An organic radical with 17 nuclei, in a field

An electron spin 1/2 has H = 100 Sᶻ + Σ A S·I (model values, MHz) with 1 × ¹H (I = 1/2, A = 5), 2 × ¹⁴N (I = 1, A = 4), 1 × ¹H (I = 1/2, A = 3), 6 × ¹³C (I = 1/2, A = 1), 1 × ¹⁹F (I = 1/2, A = −6) and 6 × ¹H (I = 1/2, A = −30). Bound the lowest energy E at M = Sᶻ + Σ Iᶻ = −7, 0 and 5.

Bounds are rounded outwards (lower ones down, upper ones up), and the pieces' minima and the coefficients in Hψ/ψ are rounded down. Gains and percentages come from the printed bounds.

A star of bonds has no sign problem, so by Perron–Frobenius each group's total spin K is maximal in the lowest state, K = (1/2, 2, 1/2, 3, 1/2, 3). Give each a piece A S·K + βSᶻ − μm, with m = Sᶻ + Kᶻ. These sum to H − μM if Σβ = 100 + 5μ, and then E ≥ μM + the sum of their minima. Their lower Breit–Rabi levels are −A/4 − μm − ½√(A²(K+½)² + 2Aβm + β²), or AK/2 ± β/2 − μm in the stretched states m = ±(K+½). With μ = 0, β = (29, 41, 18, 12, 0, 0) gives E ≥ −15.964 − 24.838 − 9.875 − 7.603 − 1.500 − 45.000 = −104.78 at every M.

Barta's bound is E ≥ min Hψ/ψ for any ψ > 0, with the off-diagonal elements made negative. View a group as 2K qubits with n up, and take ψ = Π zⁿ. To the diagonal energy, flip-flops add −Σ|A|z(2K − n)/2 with the electron up, and −Σ|A|n/(2z) with it down.

M = −7. The basis state Sᶻ = −1/2, Kᶻ = (1/2, 0, −1/2, −3, −1/2, −3) gives E ≤ −(100 + 5×1/2 − 3×1/2 − 1×3 + 6×1/2 + 30×3)/2 = −95.5. With μ = −2.1 the minima are:
  A = 5, β = 33.59, at m = 0: −1.25 − ½√(5² + 33.59²) ≥ −18.231
  A = 4, β = 67.41, at m = −1/2: −1 − 1.05 − ½√(10² − 269.64 + 67.41²) ≥ −35.120
  A = 3, β = 3.15, at m = −1 (stretched): 0.75 − 1.575 − 2.1 ≥ −2.925
  A = 1, β = 1.84, at m = −7/2 (stretched): 1.5 − 0.92 − 7.35 ≥ −6.770
  A = −6, β = −3.34, at m = 0: 1.5 − ½√(6² + 3.34²) ≥ −1.934
  A = −30, β = −13.15, at m = −7/2 (stretched): −45 + 6.575 − 7.35 ≥ −45.775
So E ≥ −18.231 − 35.120 − 2.925 − 6.770 − 1.934 − 45.775 + 14.7 = −96.055. With z = (12, 8.4, 2.03, 0.288, 0.573, 0.87), Hψ/ψ is at least:
  electron up, Σn = 2: −92.128 + 32.5n₁ + 18.8n₂ + 4.545n₃ + 0.644n₄ − 1.281n₅ − 1.95n₆, least at (0, 0, 0, 0, 0, 2): −96.028
  electron down, Σn = 3: −89 − 2.709n₁ − 2.239n₂ − 2.239n₃ − 2.237n₄ − 2.236n₅ − 2.242n₆, least at (1, 0, 0, 0, 0, 2): −96.193
So E ≥ −96.193 by Barta. Diagonalizing 56 states certifies [−95.81432, −95.81431], with ⟨Kᶻ⟩ ≈ (0.45, 0.01, −0.48, −3.00, −0.50, −2.99).

M = 0. The basis state Sᶻ = −1/2, Kᶻ = (1/2, 2, 1/2, 1, −1/2, −3) gives E ≤ −(100 + 5×1/2 + 4×2 + 3×1/2 + 1×1 + 6×1/2 + 30×3)/2 = −103. With μ = −0.49 the minima are:
  A = 5, β = 27.7, at m = 0: −1.25 − ½√(5² + 27.7²) ≥ −15.324
  A = 4, β = 38.75, at m = 3/2: −1 + 0.735 − ½√(10² + 465 + 38.75²) ≥ −22.995
  A = 3, β = 16.7, at m = 0: −0.75 − ½√(3² + 16.7²) ≥ −9.234
  A = 1, β = 18.6, at m = 1/2: −0.25 + 0.245 − ½√(3.5² + 18.6 + 18.6²) ≥ −9.711
  A = −6, β = −0.9, at m = −1 (stretched): −1.5 + 0.45 − 0.49 ≥ −1.540
  A = −30, β = −3.3, at m = −7/2 (stretched): −45 + 1.65 − 1.715 ≥ −45.065
So E ≥ −15.324 − 22.995 − 9.234 − 9.711 − 1.540 − 45.065 = −103.869. With z = (7.28, 7.28, 7.28, 7.28, 1, 1), Hψ/ψ is at least:
  electron up, Σn = 9: −113.2 + 20.7n₁ + 16.56n₂ + 12.42n₃ + 4.14n₄, least at (0, 0, 0, 2, 1, 6): −104.92
  electron down, Σn = 10: −89 − 2.844n₁ − 2.275n₂ − 1.707n₃ − 0.569n₄, least at (1, 4, 1, 4, 0, 0): −104.927
So E ≥ −104.927 by Barta. Diagonalizing 448 states certifies [−103.22915, −103.22914], with ⟨Kᶻ⟩ ≈ (0.50, 1.99, 0.50, 1.00, −0.50, −2.99).

M = 5. The basis state Sᶻ = −1/2, Kᶻ = (1/2, 2, 1/2, 3, 1/2, −1) gives E ≤ −(100 + 5×1/2 + 4×2 + 3×1/2 + 1×3 − 6×1/2 + 30×1)/2 = −71. With μ = 9.5 the minima are:
  A = 5, β = 7.6, at m = 0: −1.25 − ½√(5² + 7.6²) ≥ −5.799
  A = 4, β = 6.1, at m = 3/2: −1 − 14.25 − ½√(10² + 73.2 + 6.1²) ≥ −22.503
  A = 3, β = 7.7, at m = 1 (stretched): 0.75 + 3.85 − 9.5 ≥ −4.900
  A = 1, β = 6.3, at m = 7/2 (stretched): 1.5 + 3.15 − 33.25 ≥ −28.600
  A = −6, β = 11.8, at m = 0: 1.5 − ½√(6² + 11.8²) ≥ −5.119
  A = −30, β = 108, at m = −3/2: 7.5 + 14.25 − ½√(105² + 9720 + 108²) ≥ −68.263
So E ≥ −5.799 − 22.503 − 4.900 − 28.600 − 5.119 − 68.263 + 47.5 = −87.684. With z = (6.76, 8.7, 11.9, 37.8, 7.47, 2.29), Hψ/ψ is at least:
  electron up, Σn = 14: −357.26 + 19.4n₁ + 19.4n₂ + 19.35n₃ + 19.4n₄ + 19.41n₅ + 19.35n₆, least at (1, 4, 1, 2, 0, 6): −86.01
  electron down, Σn = 15: −89 − 2.87n₁ − 2.23n₂ − 1.627n₃ − 0.514n₄ + 2.598n₅ + 8.449n₆, least at (1, 4, 1, 6, 1, 2): −86.005
So E ≥ −86.01 by Barta. Diagonalizing 167 states certifies [−84.7605, −84.7604], with ⟨Kᶻ⟩ ≈ (0.49, 1.99, 0.50, 3.00, 0.48, −1.04).

Each bound's distance from the upper end of E's enclosure, relative to that end's gain below the basis state. The last two bounds optimize a log ψ that is quadratic in the n's:
M | gain | pieces | Barta | quadratic, lower | quadratic, upper
−7 | 0.31431 | 77% | 120% | −95.8204 (1.9%) | −95.81386 (0.14%)
0 | 0.22914 | 279% | 741% | −103.301 (31%) | −103.22896 (0.079%)
5 | 13.7604 | 21% | 9.1% | −85.05 (2.1%) | −84.7598 (<0.01%)